Building the Kantorovich potential of four atoms on 12 sites of a triangular lattice

A finite lattice model has four atoms, at most one per site. Along two unit vectors at 60°, the sites are A (1,0), B (2,0), C (3,0), D (0,1), E (1,1), F (2,1), G (3,1), H (0,2), J (1,2), K (2,2), L (1,3), M (2,3):

   A B C
  D E F G
   H J K
      L M

The soft-core pair energy 200/(1 + r⁶/64) is rounded to w = 197, 141, 100, 31, 16, 7, 6 at squared distances r² = 1, 3, 4, 7, 9, 12, 13. The mean occupations are ρ = A 0.55, B 0.5, C 0.35, D 0.3, E 0.2, F 0.15, G 0.15, H 0.2, J 0.3, K 0.4, L 0.5, M 0.4. A plan is a mixture of configurations (lists of occupied sites) with these means, and V is the least mean repulsion of any plan. No quantum state with these occupations has less.

The pair energies are
    B   C   D   E   F   G   H   J   K   L   M
A 197 100 197 197 141  31 141 100  31  16   6
B     197 141 197 197 141 100 141 100  31  16
C          31 141 197 197  31 100 141  31  31
D             197 100  16 197 141  31  31   7
E                 197 100 197 197 141 100  31
F                     197 141 197 197 141 100
G                          31 141 197 100 141
H                             197 100 141  31
J                                 197 197 141
K                                     197 197
L                                         197

Given any potential u on the sites, call a configuration's repulsion minus its sum of u its net energy. If c is the lowest of the 495 net energies, averaging gives V ≥ c + Σ u_i ρ_i. Start from the potential of ρ less the one unit of charge nearest the site (its own first), rounded: u = A 250, B 335, C 243, D 221, E 420, F 453, G 277, H 287, J 428, K 351, L 247, M 174. The lowest is BFHM, with c = 585 − 335 − 453 − 287 − 174 = −664, so V ≥ −664 + 1169.15 = 505.15.

If every lowest configuration has at most k atoms in a set S, but ρ(S) > k, raising u on S by δ gains δ(ρ(S) − k), until a fuller configuration ties. Each step scans many sets for an S with a large gain. It lists the configurations that are lowest, then one that ties with them soonest and its present net energy.
1. S = ABCDJK has ρ = 2.4 but gets 1 from BFHM. ACJL has 3 there, at 544 − 250 − 243 − 428 − 247 = −624, so δ = 40/2 = 20. Now u = (270, 355, 263, 241, 420, 453, 277, 287, 448, 371, 247, 174), c = −684, V ≥ 533.15.
2. S = ADGM has ρ = 1.4 but gets 1 from ACJL, BFHM. ACJM has 2 there, at 478 − 270 − 263 − 448 − 174 = −677, so δ = 7. Now u = (277, 355, 263, 248, 420, 453, 284, 287, 448, 371, 247, 181), c = −691, V ≥ 535.95.
3. S = ABE has ρ = 1.25 but gets 1 from ACJL, ACJM, BFHM. ABJK has 2 there, at 766 − 277 − 355 − 448 − 371 = −685, so δ = 6. Now u = (283, 361, 263, 248, 426, 453, 284, 287, 448, 371, 247, 181), c = −697, V ≥ 537.45.
4. S = ABCDEF has ρ = 2.05 but gets 2 from ABJK, ACJL, ACJM, BFHM. BEFM has 3 there, at 738 − 361 − 426 − 453 − 181 = −683, so δ = 14. Now u = (297, 375, 277, 262, 440, 467, 284, 287, 448, 371, 247, 181), c = −725, V ≥ 538.15.
5. S = ADH has ρ = 1.05 but gets at most 1 from ABJK, ACJL, ACJM, BEFM, BFHM. ADGK has 2 there, at 503 − 297 − 262 − 284 − 371 = −711, so δ = 14. Now u = (311, 375, 277, 276, 440, 467, 284, 301, 448, 371, 247, 181), c = −739, V ≥ 538.85.
6. S = EKLM has ρ = 1.5 but gets 1 from ABJK, ACJL, ACJM, ADGK, BFHM. AEGL has 2 there, at 544 − 311 − 440 − 284 − 247 = −738, so δ = 1. Now u = (311, 375, 277, 276, 441, 467, 284, 301, 448, 372, 248, 182), c = −740, V ≥ 539.35.
7. S = ABCEFKLM has ρ = 3.05 but gets at most 3 from ABJK, ACJL, ACJM, ADGK, AEGL, BDKL, BFHM. ABKL has 4 there, at 572 − 311 − 375 − 372 − 248 = −734, so δ = 6. Now u = (317, 381, 283, 276, 447, 473, 284, 301, 448, 378, 254, 188), c = −758, V ≥ 539.65.
8. S = ADH has ρ = 1.05 but gets 1 from ABJK, ABKL, ACJL, ACJM, AEGL, BDKL, BFHM. ADGK has 2 there, at 503 − 317 − 276 − 284 − 378 = −752, so δ = 6. Now u = (323, 381, 283, 282, 447, 473, 284, 307, 448, 378, 254, 188), c = −764, V ≥ 539.95.
9. S = CEFK has ρ = 1.1 but gets 1 from ABJK, ABKL, ACJL, ACJM, ADGK, AEGL, BDKL, BFHM. ACJK has 2 there, at 669 − 323 − 283 − 448 − 378 = −763, so δ = 1. Now u = (323, 381, 284, 282, 448, 474, 284, 307, 448, 379, 254, 188), c = −765, V ≥ 540.05.
10. S = ABCDEF has ρ = 2.05 but gets 2 from ABJK, ABKL, ACJK, ACJL, ACJM, ADGK, AEGL, BDKL, BFHM, CEHM. BDFM has 3 there, at 561 − 381 − 282 − 474 − 188 = −764, so δ = 1. Now u = (324, 382, 285, 283, 449, 475, 284, 307, 448, 379, 254, 188), c = −767, V ≥ 540.1.

The lowest configurations can now be mixed into ρ, and such a plan attains the bound:
probability | configuration | repulsion | sum of u
0.2 | BDKL | 141 + 100 + 31 + 31 + 31 + 197 = 531 | 1298
0.15 | ACJM | 100 + 100 + 6 + 100 + 31 + 141 = 478 | 1245
0.1 | ABKL | 197 + 31 + 16 + 100 + 31 + 197 = 572 | 1339
0.1 | ACJL | 100 + 100 + 16 + 100 + 31 + 197 = 544 | 1311
0.1 | AEGL | 197 + 31 + 16 + 100 + 100 + 100 = 544 | 1311
0.1 | BFHM | 197 + 100 + 16 + 141 + 100 + 31 = 585 | 1352
0.1 | CEHM | 141 + 31 + 31 + 197 + 31 + 31 = 462 | 1229
0.05 | ABJK | 197 + 100 + 31 + 141 + 100 + 197 = 766 | 1533
0.05 | ADGK | 197 + 31 + 31 + 16 + 31 + 197 = 503 | 1270
0.05 | BDFM | 141 + 197 + 16 + 100 + 7 + 100 = 561 | 1328
Hence V = 0.2·531 + 0.15·478 + 0.1·572 + 0.1·544 + 0.1·544 + 0.1·585 + 0.1·462 + 0.05·766 + 0.05·503 + 0.05·561 = 540.1, which is 285.94 below the mean field, Σ_{i<j} w_ij ρ_i ρ_j ≈ 826.04. Relative to that 285.94, the gap was 12% initially, 1.5% after step 2, 0.44% after step 5, 0.052% after step 8 and 0.017% after step 9.

Other starting points would have given:
trial potential | u, rounded | lowest | V ≥ | gap
zero | 0, 0, 0, 0, 0, 0, 0, 0, 0, 0, 0, 0 | CDHM, CDLM | 328 | 74%
the Hartree potential Σ_{j≠i} w_ij ρ_j | 339, 434, 371, 359, 577, 621, 445, 445, 566, 469, 346, 292 | EFHM | 414.5 | 44%
the Fermi–Amaldi potential, 3/4 of Σ_{j≠i} w_ij ρ_j | 254, 325, 278, 269, 433, 465, 333, 334, 425, 352, 259, 219 | CEHM | 436.7 | 36%